Ground-state bootstrap of a Kerr oscillator with three- and four-photon driving

A bosonic mode a has, with no cut-off on the number of quanta,
  H = 0.25a†³a³ + 0.5a†²a² − 3a†a − 0.25(a†³ + a³) − 0.25(a†⁴ + a⁴).
Bound its lowest eigenvalue E₀ on both sides.

Bounds, including derived ones, are rounded outwards (lower ones down, upper ones up). Widths and growth factors come from the printed numbers, and keep two significant digits.

Means are taken in a ground state, averaged over complex conjugation, so they are real. The equation of motion is
  [a, H] = 0.75a†²a³ − a†³ + a†a² − 0.75a†² − 3a
For y(m, n) = ⟨a†ᵐaⁿ⟩, stationarity is the recursion
  0.75(m − n) y(m + 2, n + 2) + n y(m + 3, n − 1) + 0.25(m − n)(3m + 3n + 1) y(m + 1, n + 1) − m y(m − 1, n + 3) + 0.75n y(m + 2, n − 1) − 0.75m y(m − 1, n + 2) + 1.5n(n − 1) y(m + 2, n − 2) + 0.25(m − n)(m² + mn + n² − m − n − 12) y(m, n) − 1.5m(m − 1) y(m − 2, n + 2) + 0.75n(n − 1) y(m + 1, n − 2) − 0.75m(m − 1) y(m − 2, n + 1) + n(n − 2)(n − 1) y(m + 1, n − 3) − m(m − 2)(m − 1) y(m − 3, n + 1) + 0.25n(n − 2)(n − 1) y(m, n − 3) − 0.25m(m − 2)(m − 1) y(m − 3, n) + 0.25n(n − 3)(n − 2)(n − 1) y(m, n − 4) − 0.25m(m − 3)(m − 2)(m − 1) y(m − 4, n) = 0
Some of its first cases, as ⟨[O, H]⟩ = 0, are
  O = a: 0.75⟨a†²a³⟩ − ⟨a³⟩ + ⟨a†a²⟩ − 0.75⟨a²⟩ − 3⟨a⟩ = 0
  O = a²: 1.5⟨a†²a⁴⟩ + 1.5⟨a†a³⟩ − 1.5⟨a†a²⟩ − 8⟨a²⟩ − 1.5⟨a⟩ = 0
  O = a†a²: 0.75⟨a†³a⁴⟩ + ⟨a⁵⟩ − 2⟨a†a⁴⟩ + 2.5⟨a†²a³⟩ + 0.75⟨a⁴⟩ − 1.5⟨a†a³⟩ − 3⟨a³⟩ − 2⟨a†a²⟩ − 1.5⟨a²⟩ = 0
  O = a³: 2.25⟨a†²a⁵⟩ + 7.5⟨a†a⁴⟩ − 3⟨a†²a³⟩ − 2.25⟨a†²a²⟩ − 4.5⟨a³⟩ − 9⟨a†a²⟩ − 4.5⟨a†a⟩ − 6⟨a⟩ − 1.5 = 0
No operator lowers the ground energy, so ⟨O†[H, O]⟩ ≥ 0:
  O = a: −0.75⟨a†³a³⟩ + ⟨a⁴⟩ − ⟨a†²a²⟩ + 0.75⟨a³⟩ + 3⟨a†a⟩ ≥ 0
  O = a†: 0.75⟨a†³a³⟩ − ⟨a⁴⟩ + 3.25⟨a†²a²⟩ − 0.75⟨a³⟩ − ⟨a†a⟩ − 3 ≥ 0
  O = a†a: 4⟨a⁴⟩ + 2.25⟨a³⟩ ≥ 0
  O = a²: −1.5⟨a†⁴a⁴⟩ + 2⟨a†a⁵⟩ − 3.5⟨a†³a³⟩ + 1.5⟨a†a⁴⟩ + 3⟨a⁴⟩ + 5⟨a†²a²⟩ + 1.5⟨a³⟩ ≥ 0
  O = a†²: 1.5⟨a†⁴a⁴⟩ − 2⟨a†a⁵⟩ + 15.5⟨a†³a³⟩ − 1.5⟨a†a⁴⟩ − 7⟨a⁴⟩ + 34⟨a†²a²⟩ − 4.5⟨a³⟩ + ⟨a†a⟩ − 10 ≥ 0

For a short certificate, H equals −8.3 + v†Gv, where the positive pivots of G's Gaussian elimination show that it is a sum of squares:
  v = (a³, a†a, a, a†, 1), G = [0.25, 0, 0, −0.25, −0.25; 0, 0.5, 0.102, −0.102, −1.93; 0, 0.102, 0.067, 0, −0.476; −0.25, −0.102, 0, 0.293, 0.578; −0.25, −1.93, −0.476, 0.578, 8.007], pivots ≈ 0.25, 0.50, 0.046, 0.013, 0.097
So E₀ ≥ −8.3.

By themselves, squares O†O with O above degree 3 add nothing, since their leading terms can't cancel. They count in the rows that impose both ⟨O†O⟩ ≥ 0 and ⟨O†[H, O]⟩ ≥ 0. The table has the least and greatest ⟨H⟩ that the constraints allow, for all O up to a degree, from exactly checked semidefinite duals. The width between them is relative to 0.809, the best upper bound's gain over the best coherent state, whose energy is about −5.607.

constraints | free moments | lower | upper | width | seconds
squares only | 15 | −6.882 | none | — | 0.02
both, degree 3 | 19 | −6.882 | −1.563 | 6.6 | 0.05
both, degree 4 | 24 | −6.569 | −1.999 | 5.6 | 0.09
both, degree 5 | 29 | −6.4251 | −5.369 | 1.3 | 0.2
both, degree 6 | 34 | −6.41561519 | −5.691 | 0.90 | 0.4
both, degree 7 | 39 | −6.415615063 | −6.41561438 | 8.4×10⁻⁷ | 1

A trial state with 70 oscillator states gives E₀ ≤ −6.415615062. With constraints left out at degree 6, each bound's distance from the opposite end of the best interval, [−6.415615063, −6.415615062], grows by the factor in brackets:

restriction | lower | upper
O above degree 3 only annihilates | −6.649 (×1.8×10⁶) | −2.113 (×5.9)
O above degree 3 has at most one creation operator | −6.527 (×8.7×10⁵) | −3.971 (×3.4)
⟨O†[H, O]⟩ ≥ 0 only to degree 5, stationarity kept | −6.41561521 (×1.2) | −5.513 (×1.2)
⟨O†O⟩ only to degree 5 | −6.41612 (×3900) | −5.490 (×1.3)

With ⟨H⟩ at most the trial state's energy, the constraints bound other means, beside uncertified values.

mean of | certified at degree 6 | an optimum with squares only
a†a | [2.54847, 2.54848] | 2.78
a†²a² | [4.95797, 4.95799] | 5.39
a† + a | [2.44250, 2.44251] | 1.25
a†² + a² | [2.47001, 2.47002] | 1.16

The best coherent state, rounded to a = 1.5, gives E₀ ≤ −5.589. On the Fock states |1⟩, |2⟩, |3⟩, |5⟩, |6⟩,
  H = [−3, 0, 0, −0.5√30, 0; 0, −5, 0, −0.5√15, −1.5√10; 0, 0, −4.5, 0, −0.5√30; −0.5√30, −0.5√15, 0, 10, 0; 0, −1.5√10, −0.5√30, 0, 27],
and the vector (0.13, 1, 0.29, 0.14, 0.17) gives E₀ ≤ −6.07. The ratio ⟨a†²a²⟩/⟨a†a⟩² is in [0.7633, 0.7634], so the number distribution is narrower than Poisson's.